Exactly solvable pieces for the mixed-spin (3/2, 1) Heisenberg model on a partly triangle-decorated Shastry–Sutherland lattice, J = (1, 1, 1, 1)

Spins 3/2 (A sites) and 1 (B sites) sit on the infinite Shastry–Sutherland lattice with an extra site joined to both ends of each bond of one kind. Its 2D cell has twelve sites (A1 to A4, B1 to B8), and A2(0,1) is A2 shifted by (0,1) cells. Each cell's 26 bonds form four symmetry classes:
class 1, J₁ = 1: A1–A2, A1–A2(0,1), A1–A4, A1–A4(−1,0), A2–A3, A2–A3(−1,0), A3–A4, A3–A4(0,−1) (original bonds, making a connected net)
class 2, J₂ = 1: A1–B3(−1,0), A1–B8(0,1), A2–B1, A2–B4, A3–B2, A3–B5, A4–B6, A4–B7 (making three-site paths)
class 3, J₃ = 1: A1–B1, A1–B6, A2–B2(−1,0), A2–B8, A3–B4, A3–B7, A4–B3, A4–B5(0,1) (making three-site paths)
class 4, J₄ = 1: A1–A3(−1,1), A2–A4 (original bonds, making dimers)
H = Σ J Sᵢ·Sⱼ counts each bond once, with ħ = 1. Bound the ground-state energy per site, e.

Decimal bounds are rounded outwards (lower ones down, upper ones up). Gaps and percentages come from the printed numbers.

Let cₖ be the mean of ⟨S·S⟩ over class k. The classes have 2/3, 2/3, 2/3 and 1/6 bonds per site, so e = (2/3)c₁ + (2/3)c₂ + (2/3)c₃ + (1/6)c₄. An operator inequality on a small piece, averaged over its symmetry copies, constrains c₁, c₂, c₃ and c₄ in any state. Minimizing e under such constraints gives a lower bound. A piece's sites are numbered as listed, and a sum of spins shares its letter with its quantum number.

Single bonds allow −15/4 ≤ c₁, c₄ ≤ 9/4 for spins 3/2 and 3/2 and −5/2 ≤ c₂, c₃ ≤ 3/2 for spins 1 and 3/2, so e ≥ −155/24, with the optimum c = (−15/4, −5/2, −5/2, −15/4).

Stars.
(a) On the five-arm star {A1, B1, B6, B3(−1,0), B8(0,1), A3(−1,1)}, K = S₂+…+S₆ and T = S₁+K give S₁·K = (1/2)T(T+1) − (1/2)K(K+1) − 15/8, with minimum −39/4 at (K, T) = (11/2, 4) (next −33/4 at (9/2, 3), then −27/4 at (7/2, 2)). Its bonds 1–4, 1–5 (class 2), 1–2, 1–3 (class 3) and 1–6 (class 4) give 2c₂ + 2c₃ + c₄ ≥ −39/4, which the last optimum's −55/4 violates.
(b) On the eight-arm star {A1, B1, B6, B3(−1,0), B8(0,1), A2, A4, A2(0,1), A4(−1,0)}, K = S₂+…+S₉ and T = S₁+K give S₁·K = (1/2)T(T+1) − (1/2)K(K+1) − 15/8, with minimum −33/2 at (K, T) = (10, 17/2) (next −15 at (9, 15/2), then −27/2 at (8, 13/2)). Its bonds 1–6, 1–7, 1–8, 1–9 (class 1), 1–4, 1–5 (class 2) and 1–2, 1–3 (class 3) give 4c₁ + 2c₂ + 2c₃ ≥ −33/2, which the last optimum's −25 violates.
By (a) and (b), e = (1/6)(2c₂ + 2c₃ + c₄) + (1/6)(4c₁ + 2c₂ + 2c₃) ≥ −13/8 − 11/4 = −35/8, now at c = (−9/4, −9/4, −3/2, −9/4).

Simplices.
(c) On the triangle {A1, A2, A4}, T = S₁+S₂+S₃ gives S₁·S₂ + S₁·S₃ + S₂·S₃ = (1/2)T(T+1) − 45/8, with minimum −21/4 at T = 1/2 (next −15/4 at 3/2, then −5/4 at 5/2). Its bonds 1–2, 1–3 (class 1) and 2–3 (class 4) give 2c₁ + c₄ ≥ −21/4, which the last optimum's −27/4 violates.
(d) On the triangle {B1, A1, A2}, T = S₁+S₂+S₃ gives S₁·S₂ + S₁·S₃ + S₂·S₃ = (1/2)T(T+1) − 19/4, with minimum −19/4 at T = 0 (next −15/4 at 1, then −7/4 at 2). Its bonds 2–3 (class 1), 1–3 (class 2) and 1–2 (class 3) give c₁ + c₂ + c₃ ≥ −19/4, which the last optimum's −6 violates.
By (a), (c) and (d), e = (1/12)(2c₂ + 2c₃ + c₄) + (1/12)(2c₁ + c₄) + (1/2)(c₁ + c₂ + c₃) ≥ −13/16 − 7/16 − 19/8 = −29/8, now at c = (−5/4, −2, −3/2, −11/4).

Complete multipartite pieces.
(e) On the braced square {A1, A2, B1, A4}, K = S₃+S₄ and T = S₁+S₂+K give S₁·S₂ + S₁·K + S₂·K = (1/2)T(T+1) − (1/2)K(K+1) − 15/4, with minimum −31/4 at (K, T) = (5/2, 1/2) (next −25/4 at (5/2, 3/2), then −21/4 at (3/2, 1/2)). Its bonds 1–2, 1–4 (class 1), 2–3 (class 2), 1–3 (class 3) and 2–4 (class 4) give 2c₁ + c₂ + c₃ + c₄ ≥ −31/4, which the last optimum's −35/4 violates.
The new optimum also rests on a piece of an earlier kind.
(f) On the four-arm star {A1, B1, B6, B3(−1,0), B8(0,1)}, K = S₂+S₃+S₄+S₅ and T = S₁+K give S₁·K = (1/2)T(T+1) − (1/2)K(K+1) − 15/8, with minimum −15/2 at (K, T) = (4, 5/2) (next −6 at (3, 3/2), then −9/2 at (2, 1/2)). Its bonds 1–4, 1–5 (class 2) and 1–2, 1–3 (class 3) give 2c₂ + 2c₃ ≥ −15/2, which the last optimum's −7 satisfies.
By (f), (d) and (e), e = (1/12)(2c₂ + 2c₃) + (1/3)(c₁ + c₂ + c₃) + (1/6)(2c₁ + c₂ + c₃ + c₄) ≥ −5/8 − 19/12 − 31/24 = −7/2, now at c = (−1, −9/4, −3/2, −2).

Pieces with weighted inner bonds.
(g) On the triangle {B1, A1, A2}, K = S₂+S₃ and T = S₁+K give 3S₁·K + S₂·S₃ = (3/2)T(T+1) − K(K+1) − 27/4, with minimum −39/4 at (K, T) = (2, 1) and (3, 2) (next −35/4 at (1, 0), then −23/4 at (1, 1)). Its bonds 2–3 (class 1), 1–3 (class 2) and 1–2 (class 3), counted with their weights, give c₁ + 3c₂ + 3c₃ ≥ −39/4, which the last optimum's −49/4 violates.
(h) On the 5-site piece {A1, B1, A2(0,1), B8(0,1), A3(−1,1)}, K = S₄+S₅, L = S₃+K, M = S₂+L and T = S₁+M give 2S₁·M + S₃·K = T(T+1) − M(M+1) + (1/2)L(L+1) − (1/2)K(K+1) − 45/8, with minimum −61/4 at (K, L, M, T) = (5/2, 2, 3, 3/2) and (5/2, 3, 4, 5/2) (next −57/4 at (5/2, 1, 2, 1/2) and (5/2, 4, 5, 7/2)). Its bonds 1–3, 3–5 (class 1), 1–4 (class 2), 1–2, 3–4 (class 3) and 1–5 (class 4), counted with their weights, give 3c₁ + 2c₂ + 3c₃ + 2c₄ ≥ −61/4, which the last optimum's −16 violates.
(i) The 5-site piece {A1, B3(−1,0), A2(0,1), B8(0,1), A3(−1,1)} has the levels of (h). Its bonds 1–3, 3–5 (class 1), 1–2, 1–4 (class 2), 3–4 (class 3) and 1–5 (class 4), counted with their weights, give 3c₁ + 4c₂ + c₃ + 2c₄ ≥ −61/4, which the last optimum's −35/2 violates.
(j) On the four-triangle windmill {A1, B1, A2, B6, A4, B3(−1,0), A4(−1,0), B8(0,1), A2(0,1)}, K = S₂+S₃, L = S₄+S₅, M = S₆+S₇, N = S₈+S₉, P = K+L+M+N and T = S₁+P give S₁·P + S₈·S₉ + S₆·S₇ + S₄·S₅ + S₂·S₃ = (1/2)T(T+1) − (1/2)P(P+1) + (1/2)N(N+1) + (1/2)M(M+1) + (1/2)L(L+1) + (1/2)K(K+1) − 107/8, with minimum −29/2 at (K, L, M, N, P, T) = (1/2, 1/2, 1/2, 1/2, 2, 1/2), (1/2, 1/2, 1/2, 3/2, 3, 3/2), (1/2, 1/2, 3/2, 3/2, 4, 5/2), (1/2, 3/2, 3/2, 3/2, 5, 7/2) and (3/2, 3/2, 3/2, 3/2, 6, 9/2) (next −27/2), up to swapping like groups of sites. Its four class-1, four class-2 and four class-3 bonds give 4c₁ + 4c₂ + 4c₃ ≥ −29/2, which the last optimum's −19 violates.
By (g), (h), (i) and (j), e = (1/48)(c₁ + 3c₂ + 3c₃) + (1/16)(3c₁ + 2c₂ + 3c₃ + 2c₄) + (1/48)(3c₁ + 4c₂ + c₃ + 2c₄) + (19/192)(4c₁ + 4c₂ + 4c₃) ≥ −13/64 − 61/64 − 61/192 − 551/384 = −1117/384, now at c = (−9/16, −49/32, −49/32, −189/64).

Trial states give upper bounds.
Point the spins in a plane, with A1 at 0°, A2 at 110°, A3 at 0°, A4 at 245°, B1 at 235°, B2 at 125°, B3 at 10°, B4 at 235°, B5 at 125°, B6 at 125°, B7 at 125°, B8 at 235°, and turn them by 135° and 0° per cell along the two axes. Then c₁ = (9/8)cos 110° + (9/8)cos 115°, c₂ = (3/8)cos 120° + (9/8)cos 125°, c₃ = (3/8)cos 120° + (9/8)cos 125° and c₄ = (9/4)cos 135°, so e ≤ −1.9490.
Put A3, A4, B1 and B8 down and A1, A2, B2, B3, B4, B5, B6 and B7 up in every cell. Then 4 of 8, 6 of 8, 6 of 8 and 2 of 2 bonds are antiparallel, so c = (0, −3/4, −3/4, −9/4) and e ≤ −11/8 = −1.375.
On each antiparallel bond, with i up and j down, now apply exp(−2iθ SˣᵢSʸⱼ), and write s = sin θ, u = cos θ. These gates commute, and a partner of spin S shortens a site's mean spin by u^(2S). Summing 2S over a site's partners gives m = 13 (A1, A2), 17 (A3, A4), 6 (B1, B5, B7, B8) and 3 (B2, B3, B4, B6). With g = uᵐ⁻¹, a gated bond's ⟨S·S⟩ is multiplied by gᵢgⱼ + s(gᵢ + gⱼ), and any other's by u^(2S) for each partner that its ends don't share:
  c₁ = (9/16)u¹⁶ + (9/16)u²⁴ − (9/8)u²⁸ − (9/8)su¹² − (9/8)su¹⁶
  c₂ = (3/8)u¹⁰ − (3/8)u¹⁷ − (3/8)u¹⁸ − (3/8)u²¹ − (3/8)su² − (3/4)su⁵ − (3/8)su¹² − (3/4)su¹⁶
  c₃ = (3/8)u¹⁰ − (3/8)u¹⁷ − (3/8)u¹⁸ − (3/8)u²¹ − (3/8)su² − (3/4)su⁵ − (3/8)su¹² − (3/4)su¹⁶
  c₄ = −(9/4)u²⁸ − (9/4)su¹² − (9/4)su¹⁶
At s = 0.12, c ≈ (−0.1887, −0.8864, −0.8864, −2.3244) and e ≤ −1.6950.
Or isolate the three-arm stars {A1, B1, B6, B3(−1,0)} and {A3, B2, B5, B7} and the three-arm star {A2, B4, B8, A4}, repeated in every cell. Rotation-averaged ground states make all other bonds vanish. On {A1, B1, B6, B3(−1,0)}, K = S₂+S₃+S₄ and T = S₁+K give S₁·K = (1/2)T(T+1) − (1/2)K(K+1) − 15/8, with minimum −6 at (K, T) = (3, 3/2). On {A2, B4, B8, A4}, K = S₂+S₃+S₄ and T = S₁+K give S₁·K = (1/2)T(T+1) − (1/2)K(K+1) − 15/8, with minimum −27/4 at (K, T) = (7/2, 2). So e ≤ (−2 × 6 − 27/4)/12 = −25/16 = −1.5625.

Each row keeps the pieces above it, except in the last column. Gaps run from the exact fractions above to the −1.9490 of the coplanar state, relative to its magnitude.
pieces added | inequalities kept for these pieces (the strongest for each left side) | e ≥ | gap | e ≥ from these and single bonds
single bonds | 8 | −6.4584 | 231% | −6.4584
stars | 40 | −4.3750 | 124% | −4.3750
simplices | 2 | −3.6250 | 86% | −3.7917
complete multipartite pieces | 3 | −3.5000 | 80% | −4.6250
pieces with weighted inner bonds | 454 | −2.9089 | 49% | −2.9089
The last column also rests on:
  for simplices, e = (1/6)c₄ + (2/3)(c₁ + c₂ + c₃) ≥ −5/8 − 19/6 = −91/24
  for complete multipartite pieces, e = (1/3)c₂ + (1/3)c₃ + (1/6)(−c₄) + (1/3)(2c₁ + c₂ + c₃ + c₄) ≥ −5/6 − 5/6 − 3/8 − 31/12 = −37/8
Of the inequalities kept in all rows together, 489 aren't printed above, as no bound in the table needs them.

So −2.9089 ≤ e ≤ −1.9490. The coplanar state, with c ≈ (−0.8602, −0.8328, −0.8328, −1.5910), leaves slack 3.8930 in (g), 5.3234 in (h), 5.3234 in (i) and 4.3968 in (j). Multiplied by 1/48, 1/16, 1/48 and 19/192, that is 8%, 35%, 12% and 45% of the gap of 0.9599. With e ≤ −1.9490, the inequalities above force c₁ ≤ 1.367.